Seven quantum particles joined as a network of 13 bonds: bounds from springs

Seven distinguishable particles of mass 1 move in the one-dimensional continuum at zero total momentum. They are bonded along 12, 14, 15, 23, 25, 26, 27, 34, 36, 37, 45, 56, 67, and H = Σpᵢ²/2mᵢ + Σ_bonds v(r), with ħ = 1. Bound the ground-state energy E for v = ln r and v = r⁴.

Bounds are rounded outwards (lower ones down, upper ones up), and the constants in their formulas in the safe direction. Percentages come from the printed numbers.

If the kinetic energy is at least Σap², with each p conjugate to its bond, then E is at least the sum of the lowest levels e(a) of ap² + v. The naive split divides each particle's 1/2m equally among its bonds. Any springs kr²/2 on the bonds give a split that wastes nothing: if their ground state has ⟨r²⟩ = (1/2)D on a bond, then a = kD²/2 and p = Σₗ⟨rₗ·r⟩pₗ/⟨r²⟩ (optimized Hall–Post). In the tables D, a and e are rounded down in turn, and sums count each bond of a row. For k = 1 the normal modes' z = ω² solve (z − 4)(z² − 9z + 19)(z³ − 13z² + 51z − 56) = 0, and are 1.84, 3.38, 4, 4.77, 5.62, 6.39, so Σω = ΣD ≈ 12.28.
bonds | naive a | D | a
12 | 1/6 + 1/10 = 4/15 | 0.96432 | 0.46495
14 | 1/6 + 1/6 = 1/3 | 1.01901 | 0.51919
15 | 1/6 + 1/8 = 7/24 | 0.95932 | 0.46014
23 | 1/10 + 1/8 = 9/40 | 0.87793 | 0.38538
25 | 1/10 + 1/8 = 9/40 | 0.88453 | 0.39119
26 | 1/10 + 1/8 = 9/40 | 0.86527 | 0.37434
27 | 1/10 + 1/6 = 4/15 | 0.93703 | 0.43901
34 | 1/8 + 1/6 = 7/24 | 1.01770 | 0.51785
36 | 1/8 + 1/8 = 1/4 | 0.91001 | 0.41405
37 | 1/8 + 1/6 = 7/24 | 0.96223 | 0.46294
45 | 1/6 + 1/8 = 7/24 | 0.97428 | 0.47461
56 | 1/8 + 1/8 = 1/4 | 0.94594 | 0.44740
67 | 1/8 + 1/6 = 7/24 | 0.95932 | 0.46014

For v = ln r, scaling gives e(a) ≥ −0.529838 + (ln a)/2. The best springs obey k ∝ 1/D, solved by iteration (0.06 s) and rounded.
bond | naive e | e at k = 1 | tuned k | D | a | e
12 | −1.1908 | −0.9128 | 0.86 | 1.03287 | 0.45873 | −0.9195
14 | −1.0792 | −0.8576 | 0.79 | 1.12718 | 0.50186 | −0.8746
15 | −1.1460 | −0.9180 | 0.86 | 1.03453 | 0.46020 | −0.9179
23 | −1.2757 | −1.0067 | 0.98 | 0.90996 | 0.40573 | −0.9809
25 | −1.2757 | −0.9992 | 0.96 | 0.92210 | 0.40812 | −0.9780
26 | −1.2757 | −1.0212 | 1 | 0.88846 | 0.39468 | −0.9947
27 | −1.1908 | −0.9415 | 0.9 | 0.98397 | 0.43568 | −0.9453
34 | −1.1460 | −0.8589 | 0.8 | 1.11336 | 0.49582 | −0.8807
36 | −1.2230 | −0.9708 | 0.94 | 0.94780 | 0.42221 | −0.9610
37 | −1.1460 | −0.9150 | 0.87 | 1.02054 | 0.45305 | −0.9258
45 | −1.1460 | −0.9025 | 0.84 | 1.06081 | 0.47263 | −0.9046
56 | −1.2230 | −0.9320 | 0.9 | 0.99155 | 0.44242 | −0.9376
67 | −1.1460 | −0.9180 | 0.88 | 1.01174 | 0.45039 | −0.9287
Summing over bonds gives E ≥ −15.4639 (naive), −12.1542 (k = 1) and −12.1493 (tuned k). Parabolas α + 5.06 kr²/2 that touch v lie above it, so envelope theory gives Σα + (1/2)Σω ≤ −16.2710 + 5.7814 × √5.06, and E ≤ −3.2660. A Gaussian with variances sD has ⟨H⟩ ≤ 1.4454/s + 6.5 ln s − 8.2511, so E ≤ −11.5232 at s = 0.222. Write it as exp(−ρ²/4s). Any function of this hyperradius ρ sees at most −0.96360∇² + 13 ln ρ − 18.754 in 6 dimensions, the operator that reproduces those terms, so E ≤ −11.6903.
Thus −12.1493 ≤ E ≤ −11.6903. Relative to ⟨T⟩ = 6.5, the three splits fall short by 58%, 7.1% and 7.1%, and the envelope misses by 130%. Tuning the springs closes 1% of the gap left at k = 1.

For v = r⁴, scaling gives e(a) ≥ 1.06036 a^(2/3). The best springs obey k ∝ D, solved by iteration (0.06 s) and rounded.
bond | naive e | e at k = 1 | tuned k | D | a | e
12 | 0.4393 | 0.63639 | 0.96 | 0.98963 | 0.47009 | 0.64107
14 | 0.5097 | 0.68496 | 1 | 1.02846 | 0.52886 | 0.69344
15 | 0.4663 | 0.63199 | 0.95 | 0.98255 | 0.45856 | 0.63054
23 | 0.3922 | 0.56153 | 0.89 | 0.91543 | 0.37291 | 0.54935
25 | 0.3922 | 0.56716 | 0.89 | 0.92216 | 0.37841 | 0.55474
26 | 0.3922 | 0.55076 | 0.88 | 0.90622 | 0.36134 | 0.53793
27 | 0.4393 | 0.61249 | 0.94 | 0.96873 | 0.44106 | 0.61440
34 | 0.4663 | 0.68378 | 1 | 1.03045 | 0.53091 | 0.69523
36 | 0.4208 | 0.58905 | 0.92 | 0.94380 | 0.40974 | 0.58495
37 | 0.4663 | 0.63455 | 0.96 | 0.98804 | 0.46858 | 0.63969
45 | 0.4663 | 0.64517 | 0.96 | 0.99313 | 0.47342 | 0.64409
56 | 0.4208 | 0.62027 | 0.95 | 0.97805 | 0.45437 | 0.62670
67 | 0.4663 | 0.63199 | 0.96 | 0.98690 | 0.46750 | 0.63871
Summing over bonds gives E ≥ 5.7380 (naive), 8.05009 (k = 1) and 8.05084 (tuned k). Parabolas α + 1.62 kr²/2 that touch v lie below it, so envelope theory gives Σα + (1/2)Σω ≥ −1.8995 + 5.9663 × √1.62, and E ≥ 5.6943. A Gaussian with variances sD has ⟨H⟩ ≤ 1.4916/s + 36.890 s², so E ≤ 8.2131 at s = 0.272. Functions of its hyperradius see at most −0.99440∇² + 0.76855 ρ⁴ in 6 dimensions, so E ≤ 8.1475.
Thus 8.05084 ≤ E ≤ 8.1475. Relative to the best upper bound, the three splits fall short by 30%, 1.2% and 1.2%, and the envelope misses by 30%. Tuning the springs closes under 1% of the gap left at k = 1.